Confining the equilibrium size of ²Σu⁺ in three electrons on three charges 5/4 (line)

Three electrons move in the continuum around fixed point charges: X(1), X(2) and X(3) lie on a line in that order, with spacing R. In atomic units Ĥ = h₁ + h₂ + h₃ + 1/r₁₂ + 1/r₁₃ + 1/r₂₃ + C/R, with h = −∇²/2 − (5/4)/r_X(1) − (5/4)/r_X(2) − (5/4)/r_X(3). Here C/R is the centres' exact repulsion, so C is 2·(25/16)/1 + (25/16)/2 = 3.90625. The point group is D∞h, of whose rotations about the z axis only multiples of 45° are used to sort the states. E(R) is the lowest level in ²Σu⁺ (transforming like z). Where is its minimum, with the shape held fixed?

Bounds are rounded outwards (lower ones down, upper ones up), C is rounded down in the bound for small R, and each chord's constant term comes from its rounded slope. Gaps and percentages come from the printed numbers, and the gaps are rounded up.

At each size, h is replaced by certified lower bounds on its levels, and 1/r₁₂ by the smaller (Q r₁₂ Q)⁻¹ on a set Q of orbital pairs. That is Bazley's lower bound on E, and it also gives a ρ below the next level. A normalized ψ of K correlated Gaussians gives the upper bound λ, with residual r = (Ĥ − λ)ψ. For a shift c that makes Ĥ + c positive, (Ĥ − E)(Ĥ − ρ)/(Ĥ + c) ≥ 0. This weighted form of Temple's inequality puts E within the gap μ(ρ + c)/(ρ − λ) of λ, for a certified μ ≥ ⟨r|(Ĥ + c)⁻¹|r⟩, rounded up far enough to cover the rounding of λ. An uncertified scan with a small basis locates the well and guides the choice of sizes. At R = 1.68, where ρ = −1.974 and c = 8.275:

K | λ | weighted gap
16 | −2.447 | 0.0267·6.301/0.473 ≤ 0.356
32 | −2.457 | 0.00907·6.301/0.483 ≤ 0.119
64 | −2.4604 | 0.00242·6.301/0.4864 ≤ 0.0314
128 | −2.46128 | 0.000538·6.301/0.48728 ≤ 0.00696
256 | −2.46146 | 0.000116·6.301/0.48746 ≤ 0.00150

The well's lowest upper bound is U = −2.46146, at R = 1.68. Other sizes, each with its own c, can do with fewer Gaussians where they lie well above that:

R | Bazley | ρ | K | λ | weighted gap | best lower bound L | seconds
0.5 | −0.2354 | 0.002 | 16 | −0.128 | 0.0347·13.59/0.130 ≤ 3.628 | −0.2354 | 16
1.1 | −2.3395 | −1.846 | 128 | −2.28391 | 0.000536·7.603/0.43791 ≤ 0.00931 | −2.29322 | 76
1.45 | −2.4857 | −1.961 | 256 | −2.44420 | 0.000113·6.846/0.48320 ≤ 0.00161 | −2.44581 | 260
1.58 | −2.4962 | −1.970 | 256 | −2.45871 | 0.000112·6.458/0.48871 ≤ 0.00149 | −2.46020 | 250
1.68 | −2.4988 | −1.974 | 256 | −2.46146 | 0.000116·6.301/0.48746 ≤ 0.00150 | −2.46296 | 260
1.79 | −2.4940 | −1.973 | 256 | −2.45874 | 0.000112·6.145/0.48574 ≤ 0.00142 | −2.46016 | 260
1.95 | −2.4784 | −1.941 | 256 | −2.44781 | 0.000118·6.356/0.50681 ≤ 0.00148 | −2.44929 | 240
2.4 | −2.4331 | −1.907 | 128 | −2.40030 | 0.000539·5.866/0.49330 ≤ 0.00641 | −2.40671 | 82
3.4 | −2.3424 | −1.978 | 128 | −2.32643 | 0.000387·5.974/0.34843 ≤ 0.00664 | −2.33307 | 68
5.1 | −2.3186 | −1.939 | 16 | −2.3091 | 0.0104·6.096/0.3701 ≤ 0.1714 | −2.3186 | 12
7.7 | −2.3263 | −1.874 | 16 | −2.3187 | 0.00979·6.419/0.4447 ≤ 0.1414 | −2.3263 | 14

Scaling lengths by R turns R²Ĥ into a kinetic energy plus R times a fixed potential, so R²E is concave and lies above its chords. Between sizes a and b, R²(E − U) is therefore at least its own chord less |U|(R − a)(b − R). Give each size with L > U the reach w = R√((L − U)/|U|), rounded down. By Cauchy–Schwarz, E stays above U between two sizes whose reaches add up to more than the step between them:

R | L − U | w | w + next w, against the step
0.5 | 2.22606 | 0.475 | 0.762 > 0.6
1.1 | 0.16824 | 0.287 | 0.402 > 0.35
1.45 | 0.01565 | 0.115 | 0.1507 > 0.13
1.58 | 0.00126 | 0.0357 | —
1.68 | −0.00150 | no reach | —
1.79 | 0.00130 | 0.0411 | 0.1781 > 0.16
1.95 | 0.01217 | 0.137 | 0.494 > 0.45
2.4 | 0.05475 | 0.357 | 1.133 > 1
3.4 | 0.12839 | 0.776 | 1.996 > 1.7
5.1 | 0.14286 | 1.22 | 3.02 > 2.6
7.7 | 0.13516 | 1.8 | —

For small R, uniting the centres and dropping the electrons' repulsion (1s² 2s, charge 15/4) gives E ≥ −15.8203125 + 3.9062/R, which is at least 3.71 up to R = 0.2. Its reach there is 0.316, and 0.791 > 0.3 joins it to R = 0.5. Over R ≤ 7.7, then, E is lowest between R = 1.58 and 1.79 (±6.2%), which proves a local minimum. The chords there, rounded down to R²E ≥ 6.65344 − 8.09816R and 7.26960 − 8.46492R, keep E above −2.4642 and −2.4642, so that minimum is in [−2.4642, −2.46146]. E is at least −2.3186 at R = 5.1 and down to −2.3187 or less at 7.7, so a barrier separates the well from the latter size. Scaling a trial function of kinetic energy T from its own size a gives E(R) ≤ T(a/R)² + (λ − T)(a/R). That is weakest between R = 3.4 and 5.1, where T = 2.2065 and 2.3330, and keeps E below −2.21 all the way. So the barrier is between 0.14286 and 0.2542 high. The minimum is between 0.11771 and 0.1205 below separated centres with one 1s electron on a charge 5/4, one 1s electron on another charge 5/4 and one 1s electron on another charge 5/4 (−25/32 − 25/32 − 25/32 = −2.34375), a depth known to ±1.2%. Other ways of breaking up, or of changing shape, may lie lower. Bazley's bounds alone first exceed U at R = 1.1 and 2.4, going outwards.